Ground-state bootstrap of coupled anharmonic modes

On the whole of ℝ², with ħ = 1, H = ½(p_x² + p_y²) + V and
  V = −0.5x² + x⁴ + y² + y⁴ + 0.5x³ + 0.25xy².
Bound the ground energy E₀ on both sides.

Bounds, including derived ones, are rounded outwards (lower ones down, upper ones up). Widths, growth factors and percentages come from the printed numbers, and keep two significant digits.

The ground state is invariant under y → −y. The partial derivatives of V are
  V_x = 4x³ + 1.5x² + 0.25y² − x
  V_y = 4y³ + 0.5xy + 2y
Stationarity, ⟨[H, O]⟩ = 0, gives
  O = xp_x: ⟨p_x²⟩ = 4⟨x⁴⟩ + 1.5⟨x³⟩ + 0.25⟨xy²⟩ − ⟨x²⟩
  O = yp_y: ⟨p_y²⟩ = 4⟨y⁴⟩ + 0.5⟨xy²⟩ + 2⟨y²⟩
  O = p_x: 4⟨x³⟩ + 1.5⟨x²⟩ + 0.25⟨y²⟩ − ⟨x⟩ = 0
So E₀ = ⟨ε⟩, with ε = 3x⁴ + 3y⁴ + 1.25x³ + 0.625xy² − x² + 2y².

Every state has ⟨O†O⟩ ≥ 0, and the ground state also has ⟨O†[H, O]⟩ ≥ 0, as O cannot lower its energy. For O = ∂_x + W, with a polynomial W, these are ⟨P⟩ ≥ 0 and ⟨N⟩ ≥ 0, where
  P = xV_x + W² − W_x, N = ½V_xx − 2WV_x + 0.5|∇W|², and likewise in the other variables.

From below:
  O = ∂_x + 0.2 + 0.9x − 0.2x² + 0.3y²: P₁ = 4.04x⁴ − 0.12x²y² + 0.09y⁴ + 1.14x³ + 0.79xy² − 0.27x² + 0.12y² + 0.76x − 0.86
  O = ∂_y + 1.8y: P₂ = 4y⁴ + 0.5xy² + 5.24y² − 1.8
  ε − 0.5P₁ − 0.5P₂ = 0.98x⁴ + 0.06x²y² + 0.955y⁴ + 0.68x³ − 0.02xy² − 0.865x² − 0.68y² − 0.38x + 1.33
This equals 0.93 + vᵀGv, where the positive pivots of G's Gaussian elimination show that it is a sum of squares:
  v = (y², x², x, 1), G = [0.955, 0.03, −0.01, −0.34; 0.03, 0.98, 0.34, −0.51; −0.01, 0.34, 0.155, −0.19; −0.34, −0.51, −0.19, 0.4], pivots ≈ 0.96, 0.98, 0.037, 0.013
Hence E₀ ≥ 0.93.

From above:
  O = ∂_x + 2.8x: N₃ = −22.4x⁴ − 8.4x³ − 1.4xy² + 11.6x² + 1.5x + 3.42
  O = ∂_y + 2.5y: N₄ = −20y⁴ − 2.5xy² − 4y² + 0.25x + 4.125
  −ε − 0.16N₃ − 0.23N₄ + 0.09V_x = 0.584x⁴ + 1.6y⁴ + 0.454x³ + 0.174xy² − 0.721x² − 1.0575y² − 0.3875x − 1.49595
This equals −1.99 + vᵀGv:
  v = (y², x², x, 1), G = [1.6, 0, 0.087, −0.52875; 0, 0.584, 0.227, −0.41; 0.087, 0.227, 0.099, −0.19375; −0.52875, −0.41, −0.19375, 0.49405], pivots ≈ 1.6, 0.58, 0.0060, 0.026
Hence E₀ ≤ 1.99.

Give weight 1 to x and y and weight 2 to each momentum. Both conditions, for all O up to a total weight, and stationarity, for products of two such O, form a semidefinite program in the moments. Its least and greatest ⟨H⟩ bound E₀, and its duals are checked exactly. The width between the bounds is relative to the zero-point energy, E₀ − min V ≈ 1.56.

constraints | free moments | lower | upper | width | seconds
⟨V⟩ with position moments only | 8 | −0.1771 | none | — | 0.02
weight 2, without ⟨O†[H, O]⟩ ≥ 0 | 7 | 0.98 | none | — | 0.02
weight 2 (8 operators) | 10 | 0.98 | 1.95 | 0.62 | 0.03
weight 3 (16 operators) | 20 | 1.3792 | 1.441 | 0.040 | 0.05
weight 4 (30 operators) | 30 | 1.384585 | 1.3860 | 9.1×10⁻⁴ | 0.1
weight 5 (50 operators) | 48 | 1.38461384 | 1.3846171 | 2.1×10⁻⁶ | 0.6
weight 6 (80 operators) | 65 | 1.38461393 | 1.38461397 | 2.6×10⁻⁸ | 2

Trial states give E₀ ≤ 1.38496 (Hartree product) and E₀ ≤ 1.38461394 (44 oscillator states a variable). The bootstrap's upper bound passes the first at weight 5.

With constraints left out at weight 4, each bound's distance from the opposite end of the best interval, [1.38461393, 1.38461394], grows by the factor in brackets:

restriction | lower | upper
no O above weight 2 mixes variables | 1.384578 (×1.2) | 1.3864 (×1.3)
⟨O†O⟩ only without momenta | 1.09 (×10000) | 1.53 (×100)
⟨O†[H, O]⟩ ≥ 0 only to weight 3, stationarity kept | 1.3797 (×170) | 1.440 (×40)
⟨O†O⟩ only to weight 3 | 1.3798 (×170) | 1.409 (×18)
no O of weight 4 acts on x | 1.3799 (×160) | 1.431 (×33)

The same constraints bound other means. The further columns are uncertified.

mean of | certified at weight 4 | a loose optimum at weight 2, without ⟨O†[H, O]⟩ ≥ 0 | Hartree product state
x | [−0.2174, −0.2153] | −0.17 | −0.22
x² | [0.3785, 0.3809] | 0.55 | 0.38
y² | [0.23597, 0.23618] | 0.29 | 0.24
x²y² | [0.09031, 0.09115] | 0.16 | 0.090
x⁴ | [0.37379, 0.37469] | 0.36 | 0.37
p_x² | [0.7860, 0.7877] | 0.48 | 0.79

The variance of y is at least 0.235, so the dipole sum rule makes its polarizability at least 4 × 0.235² ≥ 0.220. A Gaussian with variances 0.31 and 0.23, centred at (−0.2, 0), gives E₀ ≤ 1.4163, above the best upper bound by 2.0% of the zero-point energy. The harmonic approximation min V + ½Σω, with min V ≈ −0.1771 and ω ≈ 1.280, 1.756, gives 1.3409, which is provably too low.